Frustrating spins 1/2 and 3/2 on a polyhedron of 4 triangles and 4 quadrilaterals

Sites 1, 3, 5, 7 have spin s = 1/2; sites 2, 4, 6, 8 have spin s = 3/2. H = Σ J Sᵢ·Sⱼ over 14 bonds:
J = 1 on 1–2, 1–4, 1–8, 2–3, 2–7, 3–4, 3–6, 4–5, 5–6, 5–8, 6–7, 7–8
J = x on 2–6, 4–8
As x rises from 0, bound the first point x* at which the ground state's total spin changes.

Bounds are rounded outwards (lower ones down, upper ones up), and the intercepts and slopes of the states' lines are rounded up. Percentages come from the printed bounds.

Write H = A + xB. For x ≤ 0, Lieb–Mattis applies to the sublattices {1,3,5,7} and {2,4,6,8}, of spins 4×1/2 = 2 and 4×3/2 = 6, so S = 4. Let E be the lowest energy with S = 4, and F that of the other 8 sectors. Certified diagonalization (<0.1 s) gives, at x = 0:
S | multiplets | energy ≥ | slope ⟨B⟩ ≤
0 | 46 | −5.834 | −1.749
1 | 120 | −6.900 | −3.081
2 | 152 | −8.204 | −1.722
3 | 140 | −9.518 | 1.341
4 | 100 | −10.900 | 4.381
5 | 56 | −7.002 | 4.419
6 | 24 | −2.359 | 4.460
7 | 7 | 2.999 | 4.501
The one sector left out has energy ≥ 8.999.

Split B into solvable pieces:
  S₂·S₆ ≥ −(3/2)×(3/2 + 1) = −3.75; likewise S₄·S₈
So B ≥ −2×3.75 = −7.5. By Weyl, F ≥ −9.518 − 7.5x while E's state at x = 0 gives E ≤ −10.899 + 4.381x, so x* ≥ 1.381/11.881 ≥ 0.116.

E and F are concave, so they lie above their chords and below their states' lines ⟨A⟩ + x⟨B⟩. The spin holds while one of E's lines is under F's chords, and has changed once one of F's lines is under E's chords. A coarse scan first finds the spin changed at x = 0.5, so start there.
x = 0.5: E ≥ −8.728 with line −10.873 + 4.292x, and F ≥ −9.1 (S = 2) with line −8.157 − 1.885x.
  −10.873 + 4.292x minus F's chord is −1.355 at 0 and 0.373 at 0.5, so x* ≥ 0.5×1.355/1.728 ≥ 0.392.
  −8.157 − 1.885x minus E's chord is 2.743 at 0 and −0.3715 at 0.5, so x* ≤ 0.5×2.743/3.1145 ≤ 0.441.
x = 0.42: E ≥ −9.073 with line −10.882 + 4.312x, and F ≥ −8.974 (S = 3) with line −9.494 + 1.241x.
  [0, 0.42] is safe: at worst, at 0.42, −9.070 < −8.974.
  −10.882 + 4.312x minus F's chord is −0.09696 at 0.42 and 0.374 at 0.5, so x* ≥ 0.42 + 0.08×0.09696/0.47096 ≥ 0.4364.
  −8.157 − 1.885x minus E's chord is 0.1243 at 0.42 and −0.3715 at 0.5, so x* ≤ 0.42 + 0.08×0.1243/0.4958 ≤ 0.4401.
x = 0.442: E ≥ −8.9773 with line −10.8805 + 4.3062x, and F ≥ −8.991 (S = 2) with line −8.1696 − 1.8582x.
  −10.8805 + 4.3062x minus F's chord is −0.097896 at 0.42 and 0.0138404 at 0.442, so x* ≥ 0.42 + 0.022×0.097896/0.1117364 ≥ 0.4392.
  −8.1696 − 1.8582x minus E's chord is 0.122956 at 0.42 and −0.0136244 at 0.442, so x* ≤ 0.42 + 0.022×0.122956/0.1365804 ≤ 0.4399.

So 0.4392 ≤ x* ≤ 0.4399. The width is 0.16% of the lower end, and Weyl's bound reached 26% of that end. To first order in x, S = 2 would cross at (−8.204 + 10.9)/(4.381 + 1.722) ≈ 0.442. Classical spins start to cant near 0.444. Further diagonalization finds a ground state with S = 2 at x = 0.441 and 0.5; S = 0 at x = 1, 1.5, 2, 3, 5 and 10.